Free energy of the face-cubic antiferromagnet on the martini lattice

The infinite martini lattice has sites A, B, C and D in each cell (x,y). The bonds are A–B, A–C, A–D(0,−1), B–C, B–D(−1,0), C–D and their translates, where a bare letter means cell 0. Each site has a unit vector along one of the axes X, Y, Z or their opposites x, y, z, and cᵢⱼ is the scalar product of two of them. The Boltzmann weight has a factor (1/2)^cᵢⱼ for each bond. Z sums these weights on a box of N sites with free boundaries. Bound p = lim (ln Z)/N, which is −βf per site.

Bounds are rounded outwards (lower ones down, upper ones up). Gaps and percentages come from the printed numbers.

The best product state found is uniform. Its mean log weight is zero, so its entropy gives p ≥ 1.7917 (Gibbs–Bogoliubov).

Order the sites by y, then x, then letter, and write the weight as a product of one factor W per site, which depends on that site and on a few earlier ones, its shield. Summing over the last site turns its W into a number R(shield), and so on backwards, so each site multiplies Z by between min R and max R. Moving a positive factor from some sites in one W to their translates in another leaves p unchanged, and can make R more even. Each site is numbered 0, and its shield 1, 2, … is the first k of its list, but always includes those before the semicolon, with which it interacts.
A: D(0,−1); D(−1,0), D(1,−1), D(2,−1), D(3,−1)
B: A, D(−1,0); D(1,−1), D(2,−1), D(3,−1)
C: B, A; D(1,−1), D(−1,0), D(2,−1)
D: C; D(1,−1), D(−1,0), D(2,−1), D(3,−1)
Shield states are listed up to rotations and reflections of all the spins together.

With nothing moved, only the sites that interact with site 0 matter.
A: W = (1/2)^c₀₁, and R = 1/2 + 4 + 2 = 13/2 always.
B: W = (1/2)^(c₀₁ + c₀₂), so R(XX) = 1/4 + 4 + 4 = 33/4, R(XY) = 2×1/2 + 2 + 2×2 = 7, R(Xx) = 6.
C: W = (1/2)^(c₀₁ + c₀₂), so R(XX) = 1/4 + 4 + 4 = 33/4, R(XY) = 2×1/2 + 2 + 2×2 = 7, R(Xx) = 6.
D: W = (1/2)^c₀₁, and R = 1/2 + 4 + 2 = 13/2 always.
Hence 13/2 × 6 × 6 × 13/2 ≤ e^(4p) ≤ 13/2 × 33/4 × 33/4 × 13/2, and 1.831 ≤ p ≤ 1.992.

At k = 1, move factors from 1,2 of C to 0,1 of B.
A: W = (1/2)^c₀₁, and R = 1/2 + 4 + 2 = 13/2 always.
B: W = (1/2)^(c₀₁ + c₀₂) · (7/6)^c₀₁, so R(XX) = 7/24 + 4 + 24/7 = 1297/168, R(XY) = 7/12 + 1/2 + 2 + 12/7 + 2 = 571/84, R(Xx) = 7/6 + 4 + 6/7 = 253/42.
C: W = (1/2)^(c₀₁ + c₀₂) · (6/7)^c₁₂, so R(XX) = 3/14 + 4×6/7 + 24/7 = 99/14, R(XY) = R(Xx) = 2×1/2 + 2 + 2×2 = 7.
D: W = (1/2)^c₀₁, and R = 1/2 + 4 + 2 = 13/2 always.
Hence 13/2 × 253/42 × 7 × 13/2 ≤ e^(4p) ≤ 13/2 × 1297/168 × 99/14 × 13/2, and 1.871 ≤ p ≤ 1.936.

At k = 2, move factors from 1,2 of A to 2,0 of D; 1,2 of B to 0,2 of A and 1,2 of C to 0,1 of B.
A: W = (1/2)^c₀₁ · (36/35)^c₁₂ · (26/23)^c₀₂, so R(XX) = 0.58137 + 4×1.02857 + 1.81978 ≈ 6.5154, R(XY) = 0.50000 + 1.13043 + 2 + 2.00000 + 0.88462 ≈ 6.5151, R(Xx) = 0.43002 + 4×0.97222 + 2.19807 ≈ 6.5170.
B: W = (1/2)^(c₀₁ + c₀₂) · (23/26)^c₁₂ · (34/29)^c₀₁, so R(XX) = 0.2593 + 4×0.8846 + 3.0181 = 6.8158, R(XY) = 0.5862 + 0.5000 + 2 + 1.7059 + 2.0000 = 6.7921, R(Xx) = 1.32534 + 4×1.13043 + 0.96419 ≈ 6.8113.
C: W = (1/2)^(c₀₁ + c₀₂) · (29/34)^c₁₂, so R(XX) = 29/136 + 4×29/34 + 58/17 = 957/136, R(XY) = 2×1/2 + 2 + 2×2 = 7, R(Xx) = 6×34/29 = 204/29.
D: W = (1/2)^c₀₁ · (35/36)^c₀₂, so R(XX) = 0.48611 + 4 + 2.05714 ≈ 6.5433, R(XY) = 0.5000 + 0.9722 + 2 + 2.0000 + 1.0286 = 6.5008, R(Xx) = 0.5143 + 4 + 1.9444 = 6.4587.
Hence, rounding outwards, 6.5150 × 6.7920 × 7 × 6.4587 ≤ e^(4p) ≤ 6.5170 × 6.8159 × 957/136 × 6.5433, and 1.9002 ≤ p ≤ 1.9059.

At k = 3, move factors from 1,2 of A to 2,0 of D; 1,2 of B to 0,2 of A; 1,2 of C to 0,1 of B and 1,2 of D to 0,3 of C.
A: W = (1/2)^c₀₁ · (36/35)^c₁₂ · (26/23)^c₀₂, so R(XXX) = R(XXY) = R(XXx) = 0.58137 + 4×1.02857 + 1.81978 ≈ 6.5154, R(XxX) = R(XxY) = R(Xxx) = 0.43002 + 4×0.97222 + 2.19807 ≈ 6.5170, and otherwise R = 6.5151.
B: W = (1/2)^(c₀₁ + c₀₂) · (23/26)^c₁₂ · (27/23)^c₀₁, so R(XXX) = R(XXY) = R(XXx) = 0.259615 + 4×0.884615 + 3.014245 ≈ 6.8123, R(XxX) = R(XxY) = R(Xxx) = 1.32703 + 4×1.13043 + 0.96296 ≈ 6.8117, and otherwise R = 6.7907.
C: W = (1/2)^(c₀₁ + c₀₂) · (23/27)^c₁₂ · (148/147)^c₀₃, so R(XXX) = 7.0062, R(XXY) = 7.0278, R(XXx) = 0.21152 + 4×0.85185 + 3.43059 ≈ 7.0495, R(XYX) = R(XYY) = 0.5034 + 0.5000 + 2 + 1.9865 + 2.0000 = 6.9899, R(XYZ) = 7.0000, R(XYx) = R(XYy) = 7.0102, R(XxX) = R(XxY) = R(Xxx) = 7.0435.
D: W = (1/2)^c₀₁ · (35/36)^c₀₂ · (147/148)^c₁₂, so R(XXX) = R(XXY) = R(XXx) = 0.48283 + 4×0.99324 + 2.04324 ≈ 6.4990, R(XxX) = R(XxY) = R(Xxx) = 0.5178 + 4×1.0068 + 1.9577 = 6.5027, and otherwise R = 6.5008.
Hence, rounding outwards, 6.5150 × 6.7906 × 6.9898 × 6.4990 ≤ e^(4p) ≤ 6.5170 × 6.8124 × 7.0496 × 6.5027, and 1.9014 ≤ p ≤ 1.9046.

Next, arbitrary moved factors are optimized for each side separately, the lower one by a local search. The upper bound is then the Markov entropy decomposition, which replaces the entropy per site by that of a site given its shield. Gaps are relative to Δ = p − 1.7918, the gain over uniformly random states, which is 0.111 at the midpoint of the best bounds.
k | shield states | p ≥ | p ≤ | gap/Δ | time
1 | 8 | 1.871 | 1.934 | 57% | 0.07 s
2 | 12 | 1.9010 | 1.9044 | 3.1% | 0.07 s
3 | 44 | 1.90260 | 1.90274 | 0.13% | 0.1 s
4 | 192 | 1.902652 | 1.902684 | 0.029% | 0.2 s
5 | 944 | 1.9026671 | 1.9026684 | 0.0012% | 0.8 s

The Bethe approximation, 1.9118, lies 8.2% of Δ above the best upper bound. At k = 4, the upper bound is 1.992 with nothing moved, no better with one-site factors, 1.902689 with pairs and 1.902684 with triples, as with all factors.

The local distribution that attains the k = 5 upper bound has, uncertified, ⟨cᵢⱼ⟩ = −0.205, against 0 in the product state. With the weight (1/2)^(cᵢⱼ) changed to w^(cᵢⱼ), w = 250/501 gives p ≤ 1.9032825 and w = 501/1000 gives p ≤ 1.9020560. As p is convex in ln w, with slope (3/2)⟨cᵢⱼ⟩, chords to p ≥ 1.9026671 prove −0.2054 ≤ ⟨cᵢⱼ⟩ ≤ −0.2039, averaged over bonds. For the entropy s = p − (3/2)⟨cᵢⱼ⟩ ln(1/2) that means 1.6891 ≤ s ≤ 1.6907, out of ln 6 = 1.792.